The one-dimensional soft-Coulomb model of [He–H–He]²⁺

Three electrons on a continuous line repel by w(r) = 1/√(r² + 1), in atomic units. Fixed nuclei of charges 2, 1 and 2 at x = −2, 0 and 2 attract each with v(x) = −2/√((x + 2)² + 1) − 1/√(x² + 1) − 2/√((x − 2)² + 1). E is the lowest doublet. Nuclear repulsion is not included.

Bounds, including those on v, orbital energies and Onsager's cost, are rounded outwards (lower ones down, upper ones up). Gaps and the percentage recovered come from the printed numbers.

Cutting the line at ±8 with Neumann conditions can only lower E, and v ≥ −0.652 outside. With one, two or three electrons out there, their repulsion dropped and the rest bounded as below, the energy is at least −4.870 − 0.652 = −5.522, −2.699 − 2 × 0.652 = −4.003 or −3 × 0.652 = −1.956. So a lower bound for |x| < 8 holds on the whole line, up to −5.522.

At the nuclei, v(0) = −2/√5 − 1 − 2/√5 = −2.789 and v(2) = −2/√17 − 1/√5 − 2 = −2.932. Inside the cuts, orbitals 1 to 5 have energies of at least −2.699, −2.437, −1.954, −1.456, −1.114. Dropping w gives E ≥ −2 × 2.699 − 2.437 = −7.835.

Onsager: w is positive definite, so the three electrons with countercharges 1, 0.8 and 1 at −2, 0 and 2 have energy ≥ 0, self-terms included. In place of their repulsion, v becomes −1/√((x + 2)² + 1) − 0.2/√(x² + 1) − 1/√((x − 2)² + 1), at a cost of ½(3 + 1² + 0.8² + 1²)w(0) + 1.6w(2) + w(4) ≤ 3.779. The new levels inside the cuts give E ≥ −2 × 1.117 − 0.947 − 3.779 = −6.960, recovering 61% of w's effect (about 1.43).

A preliminary trial state gives E ≤ −6.4. Bazley's inequality w ≥ P[P(w + c)⁻¹P]⁻¹P − c holds for any projection P and shift c > 0. If P keeps the orbital products with energy under the cutoff −6.4 + 3c, all others stay at or above −6.4, and a finite matrix gives the bound. Projected singly, the pairs in the orbitals (1,1,2), even or odd under exchange, would trade means for harmonic means:
pair | number | ⟨w⟩ | 1/⟨1/(w + 0.05)⟩ − 0.05
(1,1) even | 1 | 0.619 | 0.523
(1,2) odd | 1.5 | 0.540 − 0.167 ≈ 0.373 | 0.334
(1,2) even | 0.5 | 0.540 + 0.167 ≈ 0.707 | 0.631
First order is about −7.835 + 0.619 + 1.5 × 0.373 + 0.5 × 0.707 ≈ −6.303. The cutoff −6.25 keeps 14 doublets and gives −6.423. The best trial state's main configurations in the first eight orbitals have these uncertified weights.
orbitals | energy | in that matrix's lowest state | in the best trial state
(1,1,2) | −2 × 2.699 − 2.437 = −7.835 | 0.9050 | 0.8934
(1,2,3) | −2.699 − 2.437 − 1.954 = −7.090 | 0.0729 | 0.0760
(1,1,4) | −2 × 2.699 − 1.456 = −6.854 | 0.0190 | 0.0223
(2,3,3) | −2.437 − 2 × 1.954 = −6.345 | 0.0027 | 0.0032
(1,2,5) | −2.699 − 2.437 − 1.114 = −6.250 | left out | 0.0017
(1,3,4) | −2.699 − 1.954 − 1.456 = −6.109 | left out | 0.0011
(2,2,4) | −2 × 2.437 − 1.456 = −6.330 | 0.0004 | 0.0005
all others | – | under 0.0005 | 0.0018

Rayleigh–Ritz with walls at ±8 gives upper bounds, and gaps are relative to w's effect, 1.43.
c | cutoff | Neumann states | lower | upper | gap | time
0.05 | −6.25 | 14 | −6.423 | −6.397 | 1.8% | 30 ms
0.3 | −5.5 | 39 | −6.4103 | −6.4024 | 0.55% | 30 ms
0.7 | −4.3 | 112 | −6.4069 | −6.4051 | 0.13% | 40 ms
1.5 | −1.9 | 458 | −6.40589 | −6.40561 | 0.020% | 0.11 s
3 | 2.6 | 1563 | −6.405707 | −6.405680 | 0.0019% | 1.4 s
With fewer states, Neumann cuts at ±3 give −6.719 inside but only −7.173 outside, and walls there give −5.980. Neumann cuts at ±5 give −6.411 inside and −5.983 outside, and walls there give −6.401. Altogether −6.405707 ≤ E ≤ −6.405680.

Moving the three nuclei gives:
spacings | nuclear repulsion | that plus E
1, 1 | 4w(1) + 4w(2) = 4.6173 | [−3.12730, −3.12701]
1.5, 1.5 | 4w(1.5) + 4w(3) = 3.4837 | [−3.52947, −3.52930]
2, 2 | 4w(2) + 4w(4) = 2.7589969 | [−3.646711, −3.646683]
2.5, 2.5 | 4w(2.5) + 4w(5) = 2.2700 | [−3.66290, −3.66270]
3.5, 3.5 | 4w(3.5) + 4w(7) = 1.6646 | [−3.63060, −3.63016]
So along this path the total has a local minimum between (2, 2) and (3.5, 3.5).